Bounding H² instead of H: a compass model on a pentagon

Each site has a spin ½ with Pauli matrices X, Y, Z, and a string is a product of these. Enclose the lowest eigenvalue E₀ of
  (a) H = −X₁X₂ − 2Z₁Z₅ − Z₂Z₃ − 2X₃X₄ − Y₄Y₅
  (b) H = 2Z₁Z₂ + 2Y₁Y₅ + X₂X₃ + Z₃Z₄ + X₄X₅

Bounds are rounded outwards (lower ones down, upper ones up). Percentages come from the rounded numbers as printed.

(a) A sum Σ aP of mutually anticommuting strings squares to Σ a², so it is at least −√(Σ a²). Splitting the terms into such groups,
  −Z₂Z₃ − 2X₃X₄ ≥ −√(1 + 4) = −√5
  −2Z₁Z₅ − Y₄Y₅ ≥ −√(4 + 1) = −√5
  −X₁X₂ ≥ −1
and E₀ ≥ −1 − 2√5 ≥ −5.4722.

In H², only commuting pairs leave cross terms:
  2(−X₁X₂)(−2X₃X₄) = 4X₁X₂X₃X₄
  2(−X₁X₂)(−Y₄Y₅) = 2X₁X₂Y₄Y₅
  2(−2Z₁Z₅)(−Z₂Z₃) = 4Z₁Z₂Z₃Z₅
  2(−2Z₁Z₅)(−2X₃X₄) = 8Z₁X₃X₄Z₅
  2(−Z₂Z₃)(−Y₄Y₅) = 2Z₂Z₃Y₄Y₅
So H² = 11 + 4X₁X₂X₃X₄ + 2X₁X₂Y₄Y₅ + 4Z₁Z₂Z₃Z₅ + 8Z₁X₃X₄Z₅ + 2Z₂Z₃Y₄Y₅.

Grouping again,
  4X₁X₂X₃X₄ + 4Z₁Z₂Z₃Z₅ + 8Z₁X₃X₄Z₅ + 2X₁X₂Y₄Y₅ + 2Z₂Z₃Y₄Y₅ ≤ √(16 + 16 + 64 + 4 + 4) = 2√26
Thus H² ≤ 11 + 2√26 and E₀ ≥ −4.6042.

For an upper bound, start from the uniform mixture with X₃X₄ = Z₁Z₅ = 1. With c = cos θ and s = sin θ, U = exp(iθG/2) has U†PU = cP + i·sPG if P anticommutes with G. Apply U in turn for
  G = Y₁X₂Z₅, c₁ = 15/17, s₁ = −8/17
  G = Z₂Y₃X₄, c₂ = 12/13, s₂ = 5/13
  G = X₃Z₄Y₅, c₃ = 40/41, s₃ = −9/41
Only products of the fixed strings have nonzero means in the starting state, so ⟨X₁X₂⟩ = −s₁c₂ = 96/221, ⟨Z₁Z₅⟩ = c₁c₃ = 600/697, ⟨Z₂Z₃⟩ = s₂c₃ = 200/533, ⟨X₃X₄⟩ = c₂c₃ = 480/533, ⟨Y₄Y₅⟩ = −c₂s₃ = 108/533. This gives ⟨H⟩ = −96/221 − 2·(600/697) − 200/533 − 2·(480/533) − 108/533 ≤ −4.5350.

Hence −4.6042 ≤ E₀ ≤ −4.5350, a gap of 1.5% of the trial energy's depth below the spectrum's mean (at 0). Numerically (uncertified) E₀ ≈ −4.6041, so the upper bound has over 99% of the slack.

(b) Grouping the terms,
  2Z₁Z₂ + 2Y₁Y₅ ≥ −√(4 + 4) = −2√2
  Z₃Z₄ + X₄X₅ ≥ −√(1 + 1) = −√2
  X₂X₃ ≥ −1
and E₀ ≥ −1 − 3√2 ≥ −5.2427.

The cross terms are
  2(2Z₁Z₂)(Z₃Z₄) = 4Z₁Z₂Z₃Z₄
  2(2Z₁Z₂)(X₄X₅) = 4Z₁Z₂X₄X₅
  2(2Y₁Y₅)(X₂X₃) = 4Y₁X₂X₃Y₅
  2(2Y₁Y₅)(Z₃Z₄) = 4Y₁Z₃Z₄Y₅
  2(X₂X₃)(X₄X₅) = 2X₂X₃X₄X₅
So H² = 11 + 4Z₁Z₂Z₃Z₄ + 4Z₁Z₂X₄X₅ + 4Y₁X₂X₃Y₅ + 4Y₁Z₃Z₄Y₅ + 2X₂X₃X₄X₅.

Grouping again,
  4Z₁Z₂Z₃Z₄ + 4Z₁Z₂X₄X₅ + 2X₂X₃X₄X₅ + 4Y₁X₂X₃Y₅ + 4Y₁Z₃Z₄Y₅ ≤ √(16 + 16 + 4 + 16 + 16) = 2√17
Thus H² ≤ 11 + 2√17 and E₀ ≥ −4.3871.

For an upper bound, take these blocks side by side (unnormalized, with Z = 1 on ↑):
  |↑↑↑⟩ + 2|↑↓↑⟩ − |↑↓↓⟩ − |↓↑↑⟩ + 2|↓↑↓⟩ + |↓↓↓⟩ on sites 1, 2 and 5, with ⟨X₂⟩ = 2/3, ⟨X₅⟩ = ⟨Y₁Y₅⟩ = ⟨Z₁Z₂⟩ = −2/3
  |↑↑⟩ + 2|↑↓⟩ − 2|↓↑⟩ − |↓↓⟩ on sites 3 and 4, with ⟨X₃⟩ = −4/5, ⟨X₄⟩ = 4/5, ⟨Z₃Z₄⟩ = −3/5
A term's mean is the product of its parts' means in the blocks. This gives ⟨H⟩ = 2·(−2/3) + 2·(−2/3) + (2/3)·(−4/5) − 3/5 + (4/5)·(−2/3) = −13/3 ≤ −4.3333.

Hence −4.3871 ≤ E₀ ≤ −4.3333, a gap of 1.2% of the trial energy's depth below the spectrum's mean (at 0). Numerically E₀ ≈ −4.38705, so the upper bound has over 99% of the slack.